³³Si in the d5/2–s1/2–d3/2 shell model with a surface delta force, spin 1/2

³³Si is modelled as six protons and eleven neutrons outside an inert ¹⁶O core, in the finite basis of the orbits 0d5/2, 1s1/2 and 0d3/2 at ε = 0, 0.9 and 5.1 MeV. They interact only through the surface delta force −4πA δ(Ω₁₂), with all radial integrals set to 1 and A = 0.5 MeV for pairs of isospin 0 and 0.7 MeV for isospin 1. Bound E, the lowest of the 147 levels with spin I = 1/2.

Bounds are rounded outwards (lower ones down, upper ones up). Gaps come from the printed numbers, and each set of other percentages is rounded to sum to 100%, counting any unlisted rest.

Diagonal elements of the interaction V, in MeV:
d5/2–d5/2, J = 0…5: −2.10, −0.81, −0.48, −0.46, −0.20, −0.71
d5/2–s1/2, J = 2, 3: −0.40, −1.00 (T = 0) and −0.84, 0 (T = 1)
d5/2–d3/2, J = 1…4: −1.80, −0.71, −0.37, −0.71 (T = 0) and 0, −0.24, 0, −0.80 (T = 1)
s1/2–s1/2, J = 0, 1: −0.70, −0.50
s1/2–d3/2, J = 1, 2: −1.00, −0.60 (T = 0) and 0, −0.56 (T = 1)
d3/2–d3/2, J = 0…3: −1.40, −0.60, −0.28, −0.60
Between J = 0 pairs in d5/2, s1/2, d3/2, V ≈ [−2.10, −1.21, −1.71; −1.21, −0.70, −0.99; −1.71, −0.99, −1.40].

Average over all determinants of protons (d5/2)⁶, neutrons (d5/2)⁶ (s1/2)² (d3/2)³. Pair counts times means of the unrounded V, isospin 0 then 1, are 21·(−0.643) + 45·(−0.420) for d5/2–d5/2, 6·(−0.750) + 18·(−0.350) for d5/2–s1/2, 9·(−0.750) + 27·(−0.350) for d5/2–d3/2, 1·(−0.700) for s1/2–s1/2, 6·(−0.350) for s1/2–d3/2 and 3·(−0.467) for d3/2–d3/2. With Σε = 17.1, this centroid, taken without regard to spin, is −46.50.

H is the sum over 136 pairs of V + (ε₁ + ε₂)/16, whose lowest eigenvalues, with their (J, T), are at least −3.988 (0, 1), −2.779 (1, 0), −2.205 (2, 1) and −1.635 (3, 0). So E ≥ 136·(−3.988) ≥ −542.37. By Sasaki's bound one pair state holds at most (17 − 1)/2 = 8 pairs, so filling the multiplets gives E ≥ 24·(−3.988) + 24·(−2.779) + 88·(−2.205) ≥ −356.45.

Minimizing ⟨H⟩ over two-body density matrices that obey necessary conditions gives a lower bound. Coupled to good angular momentum, the matrix has 63 entries, with ⟨I²⟩ = 3/4 and ⟨T²⟩ ≥ 35/4. D, Q and G require ⟨O†O⟩ ≥ 0 for O = aa, a†a† and a†a, and T1 and T2 require ⟨O†O + OO†⟩ ≥ 0 for a†a†a† and a†a†a, in blocks labelled by the rank and isospin of O. Where a row's optimum clearly violates a block not yet imposed, one is named. The last row gives up isospin averaging, to fix exactly Z = 6 valence protons.
conditions | blocks, largest size | E ≥ | gap | violated eigenvalue | time
D | 10, 5 | −338.76 | 6926% | G(1, 0): −16 | 30 ms
DQ | 20, 5 | −83.99 | 860% | G(1, 0): −1.6 | 40 ms
DG | 22, 8 | −57.24 | 224% | Q(1, 0): −0.16 | 70 ms
DQG | 32, 8 | −52.96 | 122% | T2(3/2, 1/2): −0.10 | 0.1 s
+T1 | 45, 22 | −52.61 | 113% | T2(3/2, 1/2): −0.073 | 0.2 s
+T2 | 60, 66 | −51.67 | 91% | – | 1 s
+sharp Z | 64, 130 | −49.13 | 30% | – | 24 s
From above, diagonalization (1,469 states, 0.9 s) gives −47.85. So −49.13 ≤ E ≤ −47.85 MeV, with the lower bound from the +sharp Z row, whose own certificate isn't printed. Gaps to that upper bound are shares of 4.20 MeV, the depth of V's lowest eigenvalue.

In the trial state, the DQG certificate's squares make up its gap of 5.11 MeV (G 71%, Q 25%, D 4%). Of its 12 G blocks, these matter most. Listed, from unrounded values, are the lowest eigenvalue at the DQ optimum, the MeV lost if the block is dropped, its squares' value in the trial state, and the main transitions in its leading square.
block | eigenvalue | loss | value | transitions
(1, 0) | −1.58 | 7.9 | 1.50 | 64% d3/2→d5/2, 10% d3/2→d3/2, 10% s1/2→s1/2
(2, 0) | −1.37 | 3.3 | 1.24 | 53% d3/2→d5/2, 15% d3/2→s1/2, 12% d3/2→d3/2
(3, 0) | −1.54 | 1.3 | 0.83 | 50% d3/2→d5/2, 21% d5/2→d5/2, 15% s1/2→d5/2
(4, 0) | −0.62 | 0.011 | 0.04 | 87% d3/2→d5/2, 13% d5/2→d3/2

The orbits' occupations (uncertified), and the number of pairs in the fullest J = 0 isotriplet:
optimum | d5/2 | s1/2 | d3/2 | pairs
DQ | 9.24 | 3.02 | 4.74 | 14.44
DQG | 10.43 | 2.98 | 3.59 | 3.33
+T1 | 10.46 | 2.99 | 3.55 | 3.28
+T2 | 10.75 | 3.08 | 3.17 | 3.14
diagonalization | 10.68 | 3.07 | 3.25 | 2.45

The lowest level of each of these spins, with the same H, has these two lower bounds and upper bound:
I | DQG | +T2, proton number fixed exactly | E ≤
1/2 | −52.96 | −49.13 | −47.85
3/2 | −52.73 | −49.14 | −48.90
5/2 | −52.30 | −48.80 | −46.63
7/2 | −51.63 | −48.08 | −47.12
9/2 | −50.72 | −47.00 | −46.06
11/2 | −49.52 | −45.53 | −45.06
13/2 | −48.00 | −43.36 | −41.18
These figures can't order I = 1/2 against I = 3/2. Above the I = 3/2 level, I = 7/2 lies at 0.82 to 2.02, I = 5/2 lies at 0.10 to 2.51 and I = 9/2 lies at 1.90 to 3.08 MeV, and I = 11/2 and 13/2 lie above it too.